LiHe⁴⁺ at a bond length of 1.5: finding a lower bound with a short, complete proof

An electron moves around two fixed nuclei on the z axis: A, of charge 3, at z = −0.75, and B, of charge 2, at z = 0.75. Its distances are a from A and b from B. E is the ground-state energy. In atomic units, without the constant Coulomb energy between A and B,
  H = −∇²/2 + V, with V = −3/a − 2/b.
A large variational calculation gives a computed E, which guides the searches but is not used in the proofs. The task is to prove a lower bound without a basis set, and to find an upper bound.

The configurations are |a − b| ≤ 1.5 ≤ a + b. Let c = (a² + b² − 2.25)/(2ab), the cosine of the angle between the directions to A and B. The lowest state is unique and has no nodes, so it is a function of a and b. With Δ = ∇²,
  |∇a|² = 1, |∇b|² = 1, ∇a·∇b = c, Δa = 2/a, Δb = 2/b.

The local energy of φ = exp(−S) is
  W = Hφ/φ = V + ΔS/2 − |∇S|²/2.
For any state ψ of this form, integration by parts gives ⟨ψ|H − W|ψ⟩ = ∫|∇ψ − ψ∇φ/φ|²/2 ≥ 0, so E ≥ inf W (Barta's inequality). Here S must be finite inside the region. It may have cusps, but no kink across a surface, which would add a delta function to W. To be checked by hand, the proof must be short, so allow at most 20 terms in the numerator of W minus a constant, as one fraction in a and b. Limits are for ε → 0⁺. Proved bounds are rounded outwards, the window comes from the printed bounds, and its percentage is rounded up.

A beam search adds simple terms to S one at a time, within that limit, with constants sized from the variational calculation. At each step it keeps up to three forms of S, judged by their gap to the computed E and the length of the numerator, and in all it tries about 20. The steps below retrace the winning form, and show in hindsight that all but the last fall short of the final bound. Each new term is compared with others that are picked afterwards, from those that do clearly worse, or from the best few of those that are too long for the search.

Start with S = αa + βb, for which
  W = (α − 3)/a + (β − 2)/b − α²/2 − β²/2 − αβc.
A search over simple configurations finds a few that bound inf W from above.
  At a = 1.5 + ε, b = ε (at B), εW tends to C₁ = β − 2, which must not be negative.
  At a = 0.2, b = 1.7 (on the axis, on the side of A), W is W₁ = −α²/2 − αβ − β²/2 + 5α + 10β/17 − 275/17.
So inf W ≤ W₁ + 75C₁/17 = −α²/2 − αβ − β²/2 + 5α + 5β − 25 = −25/2 − (α + β − 5)²/2. Whatever the coefficients, that is at most −12.5.

Some candidates for a term γf, with all the coefficients optimized (computed):
  f | terms in the numerator | best γ | inf W
  (a − b)⁵ | 48 | no gain (meaning under about 1% of what is left to gain)
  (a − b)² | 15 | −0.31 | −6.3
  ln(2 + ab) | 20 | 2.6 | −7.2
  a²/(1 + a) | 18 | no gain
The winning form has f = (a − b)², for which Δf = 12 − 4a/b − 4b/a − 4c, so that S = αa + βb + γ(a − b)².
The optimum has α ≈ 2.22, β ≈ 1.07 and γ ≈ −0.315. To leave room to round the coefficients, aim for E ≥ −6.4.

Round the coefficients to fractions one at a time, optimizing the rest again. Repeat with larger denominators, and keep the shortest proof found. With S = 9a/4 + 21b/20 − 13(a − b)²/40,
  ∂S/∂a = 9/4 − 13(a − b)/20
  ∂S/∂b = 21/20 + 13(a − b)/20
  ΔS = 9/(2a) + 21/(10b) − 39/10 + 13a/(10b) + 13b/(10a) + 13c/10
Multiply W + 6.4 by D = 3200ab, which is positive, one part at a time:
  D(V + 6.4) = −6400a − 9600b + 20480ab
  DΔS/2 = −2340 + 3360a + 7200b + 3120a² − 6240ab + 3120b²
  D|∇S|²/2 = 4ab(45 − 13a + 13b)² + (21 + 13a − 13b)(45 − 13a + 13b)(−9 + 4a² + 4b²) + 4ab(21 + 13a − 13b)²
    = −8505 − 2808a + 2808b + 5301a² + 6822ab + 5301b² + 1248a³ − 3744a²b + 3744ab² − 1248b³ − 676a⁴ + 2704a³b − 4056a²b² + 2704ab³ − 676b⁴
  N = D(W + 6.4) = 6165 − 232a − 5208b − 2181a² + 7418ab − 2181b² − 1248a³ + 3744a²b − 3744ab² + 1248b³ + 676a⁴ − 2704a³b + 4056a²b² − 2704ab³ + 676b⁴
Put a = 3v/2 + w and b = 3/2 − 3v/2 + w, with 0 ≤ v ≤ 1 and w ≥ 0. Then
  N = 1080 − 18681v − 856w + 106173v² + 3056w² − 143208v³ + 54756v⁴
    Its terms come closest to cancelling near v = 1, w = 0.14, so try simple squares, including some that are small there, and choose among them by linear programming:
    = 200(1 − v)²(2 − 17v)² + 80(1 − 6w)² + 97(1 − v)(2 − 17v)²/2 + 3044v²(1 − v²) + 6 + 11v + 104w + 29v²/2 + 176w² + 17v³/2
In the final forms, every term is a product of squares and of factors that are nonnegative in the allowed ranges, so W ≥ −6.4 everywhere, and E ≥ −6.4.

For an upper bound, try ψ = P exp(−S), with S = α(a + b) and P a polynomial. With the parameters optimized (computed), a constant polynomial gives −4.732.
For one more term in it, 13 candidates are tried. The best, and a few of those that do clearly worse, would give:
  (a − b)⁴: −5.058
  b²: −5.500
  b⁴: −5.825
Keep b⁴.
The other 12 are tried for the next term, and are listed in the same way:
  b³: −5.827
  (a − b)³: −5.830
  a²: −5.825
  (a − b)⁴: −5.827
Keep (a − b)³.

Take S = 8(a + b)/3 and P = 3 + 5b⁴ − (a − b)³. By the variational principle E ≤ ⟨WP² + |∇P|²/2⟩/⟨P²⟩, where ⟨X⟩ is the mean of X with weight exp(−2S). Here
  W = V + ΔS/2 − |∇S|²/2 = −1/(3a) + 2/(3b) − 64(1 + c)/9
  P² = 9 − 6a³ + 18a²b − 18ab² + 6b³ + 30b⁴ + a⁶ − 6a⁵b + 15a⁴b² − 20a³b³ + 15a²b⁴ − 6ab⁵ + b⁶ − 10a³b⁴ + 30a²b⁵ − 30ab⁶ + 10b⁷ + 25b⁸
  |∇P|²/2 = 9a⁴(1 − c) + 36a³b(c − 1) + 54a²b²(1 − c) + 36ab³(c − 1) + 9b⁴(1 − c) + 60a²b³(1 − c) + 120ab⁴(c − 1) + 60b⁵(1 − c) + 200b⁶
Put a = 0.75(λ + μ) and b = 0.75(λ − μ). The volume element is proportional to λ² − μ², with μ from −1 to 1 and λ from 1 to ∞. Every integrand is then a polynomial times exp(−kλ), and the integrals Aₙ of λⁿ exp(−kλ) obey Aₙ = A₀ + nAₙ₋₁/k.
With the exact means, ⟨P²⟩ ≈ 205.046 and ⟨WP² + |∇P|²/2⟩ ≈ −1194.45, which proves E ≤ −5.825.

Together, −6.4 ≤ E ≤ −5.825, a window of 0.575. The continuum starts at 0, so the state is bound, and the window is at most 9.9% of its binding energy.